Which solvable potential comes closest to a linear potential with an exponential centre in five dimensions?

In the continuum in five dimensions, H = −∇² + V(r) (ħ = 1, mass ½), with V(r) = r + e^(−3r). With n radial nodes, bound the levels (n = 0, ℓ = 0), (n = 1, ℓ = 0), (n = 0, ℓ = 2) and (n = 1, ℓ = 1) by pointwise comparison with solvable potentials. Errors, in brackets, are relative to the kinetic energy.

Bounds are rounded outwards (lower ones down, upper ones up). Errors and the gap come from the printed numbers.

Let U be V plus the centrifugal term. If U − W ≥ c everywhere, min–max puts each level above c plus W's level, and U − W ≤ c puts it below. Each c is proved in interval arithmetic, for rounded parameters. Only some of the forms tried are listed. On each side the last is the best, leaving aside any that barely improves on a simpler one. Errors are measured from the middle of the node count's interval.

For n = 0, ℓ = 0, U = r + e^(−3r) + 2/r², and a validated node count gives 3.3694 < E < 3.3695, with a kinetic energy near 1.11.
- The Coulomb form, W = s(s − 1)/r² − b/r, has the level −b²/(2n + 2s)². With s = 2 and b = 4.01: W = 2/r² − 4.01/r and U − W ≥ 4.007, tightest at r ≈ 2.0. Adding −(4.01/4)² ≈ −1.005 gives E ≥ 3.00 (33%).
- The Pöschl–Teller form, W = α²s(s − 1)/sinh²(αr) − α²b(b + 1) sech²(αr), has the level −α²(b − s − 2n)² if b > s + 2n. With α = 0.25, s = 1.92 and b = 8.58: W = 0.1104/sinh²(0.25r) − 5.137275 sech²(0.25r) and U − W ≥ 6.1236, tightest at r ≈ 1.3 and 2.9. Adding −(0.25·6.66)² ≈ −2.7722 gives E ≥ 3.351 (1.7%).
- From below, the search found no gain from moving s away from 2 in the Coulomb form.
- The oscillator form, W = s(s − 1)/r² + b²r², has the level b(4n + 2s + 1). With s = 2 and b = 0.464: W = 2/r² + 0.215296r² and U − W ≤ 1.163, tightest at r ≈ 2.3. Adding 0.464·5 ≈ 2.320 gives E ≤ 3.49 (11%).
- The trigonometric Rosen–Morse form, W = s(s − 1)α²/sin²(αr) − bα cot(αr), has the level −b²/(2n + 2s)² + α²(n + s)² inside a wall at π/α. With α = 0.47, s = 2.63 and b = 4.41: W = 0.94697621/sin²(0.47r) − 2.0727 cot(0.47r) and U − W ≤ 2.5867, tightest at r ≈ 1.3 and 3.0. Adding 1.2361² − (4.41/5.26)² ≈ 0.8250 gives E ≤ 3.412 (3.8%).
- From above, the search found no gain from moving s away from 2 in the oscillator form.
The gap is 5.5%. This is how far the two best curves lie from U:
r | 0.88 | 1.5 | 2.2 | 3.1 | 4
probability inside r | 2% | 17% | 51% | 86% | 98%
Pöschl–Teller, below | 0.0623 | 0.0047 | 0.0110 | 0.0015 | 0.0790
trigonometric Rosen–Morse, above | 0.1929 | 0.0057 | 0.0210 | 0.0009 | 0.1674

For n = 1, ℓ = 0, U = r + e^(−3r) + 2/r², and a validated node count gives 4.8929 < E < 4.8930, with a kinetic energy near 1.62.
- Coulomb, with s = 2 and b = 6.82: W = 2/r² − 6.82/r and U − W ≥ 5.223, tightest at r ≈ 2.6. Adding −(6.82/6)² ≈ −1.292 gives E ≥ 3.93 (59%).
- Pöschl–Teller, with α = 0.2, s = 1.91 and b = 12.5: W = 0.069524/sinh²(0.2r) − 6.75 sech²(0.2r) and U − W ≥ 7.8076, tightest at r ≈ 1.2 and 4.1. Adding −(0.2·8.59)² ≈ −2.9515 gives E ≥ 4.856 (2.3%).
- Oscillator, with s = 2 and b = 0.381: W = 2/r² + 0.145161r² and U − W ≤ 1.723, tightest at r ≈ 3.4. Adding 0.381·9 ≈ 3.429 gives E ≤ 5.16 (16%).
- Trigonometric Rosen–Morse, with α = 0.38, s = 2.88 and b = 6.3: W = 0.78183936/sin²(0.38r) − 2.394 cot(0.38r) and U − W ≤ 3.4717, tightest at r ≈ 1.3 and 4.3. Adding 1.4744² − (6.3/7.76)² ≈ 1.5147 gives E ≤ 4.987 (5.8%).

For n = 0, ℓ = 2, U = r + e^(−3r) + 12/r², and a validated node count gives 5.05143 < E < 5.05144, with a kinetic energy near 1.68.
- Coulomb, with s = 4 and b = 10.1: W = 12/r² − 10.1/r and U − W ≥ 6.356, tightest at r ≈ 3.2. Adding −(10.1/8)² ≈ −1.594 gives E ≥ 4.76 (17%).
- Pöschl–Teller, with α = 0.16, s = 3.78 and b = 16.9: W = 0.26901504/sinh²(0.16r) − 7.744256 sech²(0.16r) and U − W ≥ 9.4488, tightest at r ≈ 4.1. Adding −(0.16·13.12)² ≈ −4.40664 gives E ≥ 5.0421 (0.56%).
- Oscillator, with s = 4 and b = 0.38: W = 12/r² + 0.1444r² and U − W ≤ 1.7314, tightest at r ≈ 3.5. Adding 0.38·9 ≈ 3.4200 gives E ≤ 5.152 (6.0%).
- Trigonometric Rosen–Morse, with α = 0.3, s = 5.13 and b = 10.9: W = 1.906821/sin²(0.3r) − 3.27 cot(0.3r) and U − W ≤ 3.8271, tightest at r ≈ 2.4 and 4.2. Adding 1.539² − (10.9/10.26)² ≈ 1.2399 gives E ≤ 5.067 (0.93%).

For n = 1, ℓ = 1, U = r + e^(−3r) + 6/r², and a validated node count gives 5.6323 < E < 5.6324, with a kinetic energy near 1.87.
- Coulomb, with s = 3 and b = 10: W = 6/r² − 10/r and U − W ≥ 6.324, tightest at r ≈ 3.2. Adding −(10/8)² ≈ −1.563 gives E ≥ 4.76 (47%).
- Pöschl–Teller, with α = 0.16, s = 2.83 and b = 17.4: W = 0.13257984/sinh²(0.16r) − 8.196096 sech²(0.16r) and U − W ≥ 9.6521, tightest at r ≈ 1.7 and 4.9. Adding −(0.16·12.57)² ≈ −4.0449 gives E ≥ 5.607 (1.4%).
- Oscillator, with s = 3 and b = 0.355: W = 6/r² + 0.126025r² and U − W ≤ 1.984, tightest at r ≈ 4.0. Adding 0.355·11 ≈ 3.905 gives E ≤ 5.89 (14%).
- Trigonometric Rosen–Morse, with α = 0.32, s = 4.03 and b = 9.06: W = 1.25039616/sin²(0.32r) − 2.8992 cot(0.32r) and U − W ≤ 3.9098, tightest at r ≈ 1.7 and 4.7. Adding 1.6096² − (9.06/10.06)² ≈ 1.7797 gives E ≤ 5.690 (3.1%).

By these comparisons, the step from (n = 1, ℓ = 0) up to (n = 0, ℓ = 2) is between 0.05 and 0.22, which proves their order.